A sum of squares for a p-wave superconductor on an open chain of six sites

The c are fermion operators, and n = c†c. The number of particles is free. Enclose the lowest eigenvalue E₀ of
  (a) H = −2n₃ − 2n₄ + (2c₂c₁ + c₃c₂ + 2c₄c₃ + c₅c₄ + c₆c₅ − 2c†₁c₂ − c†₂c₃ − c†₃c₄ − c†₄c₅ − c†₅c₆ + h.c.)
  (b) H = n₂ + n₅ + (c₂c₁ + c₃c₂ + c₄c₃ + 2c₅c₄ + c₆c₅ − 3c†₁c₂ − 3c†₂c₃ − c†₃c₄ − c†₄c₅ − c†₅c₆ + h.c.)

Bounds are rounded outwards (lower ones down, upper ones up). Unless stated otherwise, percentages come from the rounded numbers as printed.

(a) The aim is to write the energy as a constant plus squares A†A, whose means cannot be negative. H is unchanged by complex conjugation. Average the ground state over the group that this generates, and write ≃ between operators that then have equal means. Then H ≃ −2n₃ − 2n₄ + 4c₂c₁ + 2c₃c₂ + 4c₄c₃ + 2c₅c₄ + 2c₆c₅ − 4c†₁c₂ − 2c†₂c₃ − 2c†₃c₄ − 2c†₄c₅ − 2c†₅c₆. Take
  A₁ = c₅ − c₆ + c†₅ + c†₆
    A₁†A₁ = 2 + (2c₆c₅ − 2c†₅c₆ + h.c.) ≃ 2 + 4c₆c₅ − 4c†₅c₆
  A₂ = c₁ − c₂ + c†₁ + c†₂
    A₂†A₂ = 2 + (2c₂c₁ − 2c†₁c₂ + h.c.) ≃ 2 + 4c₂c₁ − 4c†₁c₂
  A₃ = 3c₂ − 4c₃ + 3c†₂ + 4c†₃ − 3c†₄
    A₃†A₃ = 34 − 9n₄ + (24c₃c₂ − 9c₄c₂ + 12c₄c₃ − 24c†₂c₃ + 9c†₂c₄ + 12c†₃c₄ + h.c.) ≃ 34 − 9n₄ + 48c₃c₂ − 18c₄c₂ + 24c₄c₃ − 48c†₂c₃ + 18c†₂c₄ + 24c†₃c₄
  A₄ = 2c₃ + 4c₄ − 5c₅ − 2c†₃ + 8c†₄ + 5c†₅
    A₄†A₄ = 93 − 48n₄ + (24c₄c₃ + 60c₅c₄ + 24c†₃c₄ − 60c†₄c₅ + h.c.) ≃ 93 − 48n₄ + 48c₄c₃ + 120c₅c₄ + 48c†₃c₄ − 120c†₄c₅
  A₅ = c₂ + 2c₃ − 3c₄ + c†₂ + 8c†₃ + 6c†₄
    A₅†A₅ = 101 − 60n₃ − 27n₄ + (6c₃c₂ + 9c₄c₂ + 36c₄c₃ − 6c†₂c₃ − 9c†₂c₄ − 54c†₃c₄ + h.c.) ≃ 101 − 60n₃ − 27n₄ + 12c₃c₂ + 18c₄c₂ + 72c₄c₃ − 12c†₂c₃ − 18c†₂c₄ − 108c†₃c₄
Let W = 30A₁†A₁ + 60A₂†A₂ + 2A₃†A₃ + A₄†A₄ + 2A₅†A₅, and compare it with the energy term by term:
operator | coefficient in W | in 60H
c†₁c₂ | 60·(−4) = −240 | −240
c†₂c₃ | 2·(−48) + 2·(−12) = −120 | −120
c†₃c₄ | 2·24 + 48 + 2·(−108) = −120 | −120
c†₄c₅ | −120 | −120
c†₅c₆ | 30·(−4) = −120 | −120
c₂c₁ | 60·4 = 240 | 240
c₃c₂ | 2·48 + 2·12 = 120 | 120
c₄c₃ | 2·24 + 48 + 2·72 = 240 | 240
c₅c₄ | 120 | 120
c₆c₅ | 30·4 = 120 | 120
n₃ | 2·(−60) = −120 | −120
n₄ | 2·(−9) − 48 + 2·(−27) = −120 | −120
c₄c₂ | 2·(−18) + 2·18 = 0 | 0
c†₂c₄ | 2·18 + 2·(−18) = 0 | 0
1 | 30·2 + 60·2 + 2·34 + 93 + 2·101 = 543 | 0
So 60H ≃ W − 543. As ⟨W⟩ ≥ 0, E₀ ≥ −9.05.

For an upper bound, take the product (unnormalized; a ket lists its sites' occupations, and its own creation operators stand in the order of those sites):
  |00⟩ − |11⟩ on sites 1 and 2, with ⟨c†₁c₂⟩ = 0, ⟨c₂c₁⟩ = −1/2
  2|0000⟩ − 5|1100⟩ − 2|1010⟩ − 2|1001⟩ − |0110⟩ − |0101⟩ − 2|0011⟩ + 5|1111⟩ on sites 3, 4, 5 and 6, with ⟨c†₃c₄⟩ = 1/17, ⟨c†₄c₅⟩ = 3/17, ⟨c†₅c₆⟩ = 5/68, ⟨c₄c₃⟩ = −5/17, ⟨c₅c₄⟩ = −3/17, ⟨c₆c₅⟩ = −29/68, ⟨n₃⟩ = 29/34, ⟨n₄⟩ = 13/17
The blocks are created one after another. Between two of them, hopping and pairing have mean 0, and densities are independent. This gives −2·(1/17) − 2·(3/17) − 2·(5/68) = −21/34 from the hopping, 4·(−1/2) + 4·(−5/17) + 2·(−3/17) + 2·(−29/68) = −149/34 from the pairing and −2·(29/34) − 2·(13/17) = −55/17 from the site terms. So ⟨H⟩ = −140/17 ≤ −8.2352.

Hence −9.05 ≤ E₀ ≤ −8.2352, a gap of 16% of the energy that the trial state gains by hopping and pairing (5). Numerically (uncertified) E₀ ≈ −9.0000, so the upper bound has 94% of the slack. Of the unrounded lower bound's slack in the ground state, in shares rounded to add up, the squares in turn hold 0%, 0%, 67%, 14%, 19%.

(b) Average as before. Then H ≃ n₂ + n₅ + 2c₂c₁ + 2c₃c₂ + 2c₄c₃ + 4c₅c₄ + 2c₆c₅ − 6c†₁c₂ − 6c†₂c₃ − 2c†₃c₄ − 2c†₄c₅ − 2c†₅c₆. Take
  A₁ = 3c₃ − 6c₅ + 3c†₃ + 7c†₄
    A₁†A₁ = 58 − 49n₄ + 36n₅ + (21c₄c₃ + 18c₅c₃ + 42c₅c₄ − 21c†₃c₄ − 18c†₃c₅ + h.c.) ≃ 58 − 49n₄ + 36n₅ + 42c₄c₃ + 36c₅c₃ + 84c₅c₄ − 42c†₃c₄ − 36c†₃c₅
  A₂ = 3c₁ − 5c₂ + 3c₃ + c†₁ − c†₃
    A₂†A₂ = 2 + 8n₁ + 25n₂ + 8n₃ + (5c₂c₁ − 6c₃c₁ + 5c₃c₂ − 15c†₁c₂ + 10c†₁c₃ − 15c†₂c₃ + h.c.) ≃ 2 + 8n₁ + 25n₂ + 8n₃ + 10c₂c₁ − 12c₃c₁ + 10c₃c₂ − 30c†₁c₂ + 20c†₁c₃ − 30c†₂c₃
  A₃ = 2c₃ − 7c₄ + 9c₅ − 4c₆ + 2c†₃ + 4c†₆
    A₃†A₃ = 20 + 49n₄ + 81n₅ + (14c₄c₃ − 18c₅c₃ + 16c₆c₃ − 28c₆c₄ + 36c₆c₅ − 14c†₃c₄ + 18c†₃c₅ − 16c†₃c₆ − 63c†₄c₅ + 28c†₄c₆ − 36c†₅c₆ + h.c.) ≃ 20 + 49n₄ + 81n₅ + 28c₄c₃ − 36c₅c₃ + 32c₆c₃ − 56c₆c₄ + 72c₆c₅ − 28c†₃c₄ + 36c†₃c₅ − 32c†₃c₆ − 126c†₄c₅ + 56c†₄c₆ − 72c†₅c₆
  A₄ = c₁ − c₃ + 3c†₁ + 4c†₂ + 3c†₃
    A₄†A₄ = 34 − 8n₁ − 16n₂ − 8n₃ + (4c₂c₁ + 6c₃c₁ + 4c₃c₂ − 12c†₁c₂ − 10c†₁c₃ − 12c†₂c₃ + h.c.) ≃ 34 − 8n₁ − 16n₂ − 8n₃ + 8c₂c₁ + 12c₃c₁ + 8c₃c₂ − 24c†₁c₂ − 20c†₁c₃ − 24c†₂c₃
  A₅ = 2c₃ − 7c₄ + 4c₆ + 2c†₃ − 9c†₅ − 4c†₆
    A₅†A₅ = 101 + 49n₄ − 81n₅ + (14c₄c₃ − 18c₅c₃ − 16c₆c₃ + 63c₅c₄ + 28c₆c₄ + 36c₆c₅ − 14c†₃c₄ + 18c†₃c₅ + 16c†₃c₆ − 28c†₄c₆ − 36c†₅c₆ + h.c.) ≃ 101 + 49n₄ − 81n₅ + 28c₄c₃ − 36c₅c₃ − 32c₆c₃ + 126c₅c₄ + 56c₆c₄ + 72c₆c₅ − 28c†₃c₄ + 36c†₃c₅ + 32c†₃c₆ − 56c†₄c₆ − 72c†₅c₆
Let W = 2A₁†A₁ + 8A₂†A₂ + A₃†A₃ + 8A₄†A₄ + A₅†A₅:
operator | in W | in 72H
c†₁c₂ | 8·(−30) + 8·(−24) = −432 | −432
c†₂c₃ | 8·(−30) + 8·(−24) = −432 | −432
c†₃c₄ | 2·(−42) − 28 − 28 = −140 | −144
c†₄c₅ | −126 | −144
c†₅c₆ | −72 − 72 = −144 | −144
c₂c₁ | 8·10 + 8·8 = 144 | 144
c₃c₂ | 8·10 + 8·8 = 144 | 144
c₄c₃ | 2·42 + 28 + 28 = 140 | 144
c₅c₄ | 2·84 + 126 = 294 | 288
c₆c₅ | 72 + 72 = 144 | 144
n₂ | 8·25 + 8·(−16) = 72 | 72
n₅ | 2·36 + 81 − 81 = 72 | 72
c†₃c₅ | 2·(−36) + 36 + 36 = 0 | 0
c₅c₃ | 2·36 − 36 − 36 = 0 | 0
n₄ | 2·(−49) + 49 + 49 = 0 | 0
n₁ | 8·8 + 8·(−8) = 0 | 0
c†₁c₃ | 8·20 + 8·(−20) = 0 | 0
c₃c₁ | 8·(−12) + 8·12 = 0 | 0
n₃ | 8·8 + 8·(−8) = 0 | 0
c†₃c₆ | −32 + 32 = 0 | 0
c₆c₃ | 32 − 32 = 0 | 0
c†₄c₆ | 56 − 56 = 0 | 0
c₆c₄ | −56 + 56 = 0 | 0
1 | 2·58 + 8·2 + 20 + 8·34 + 101 = 525 | 0
So 72H ≃ W − 525 + 4c₄c₃ − 6c₅c₄ − 4c†₃c₄ − 18c†₄c₅. As ⟨W⟩ ≥ 0 and products of n's have means in [0, 1] and the other terms in [−½, ½], E₀ ≥ (−525 − 2 − 3 − 2 − 9)/72 = −541/72 ≥ −7.5139.

For an upper bound, take the product:
  5|100⟩ + 6|010⟩ + 5|001⟩ − 2|111⟩ on sites 1, 2 and 3, with ⟨c†₁c₂⟩ = ⟨c†₂c₃⟩ = 1/3, ⟨c₂c₁⟩ = ⟨c₃c₂⟩ = −1/9, ⟨n₂⟩ = 4/9
  6|000⟩ − 5|110⟩ − 4|101⟩ − 3|011⟩ on sites 4, 5 and 6, with ⟨c†₄c₅⟩ = 6/43, ⟨c†₅c₆⟩ = 10/43, ⟨c₅c₄⟩ = −15/43, ⟨c₆c₅⟩ = −9/43, ⟨n₅⟩ = 17/43
This gives −12·(1/3) − 2·(6/43) − 2·(10/43) = −204/43 from the hopping, 4·(−1/9) + 4·(−15/43) + 2·(−9/43) = −874/387 from the pairing and 4/9 + 17/43 = 325/387 from the site terms. So ⟨H⟩ = −265/43 ≤ −6.1627.

Hence −7.5139 ≤ E₀ ≤ −6.1627, a gap of 19% of the energy that the trial state gains by hopping and pairing (7.003). Numerically E₀ ≈ −7.0388, so the upper bound has 65% of the slack. The squares hold 23%, 2%, 22%, 3%, 13%, and the leftover terms 37%.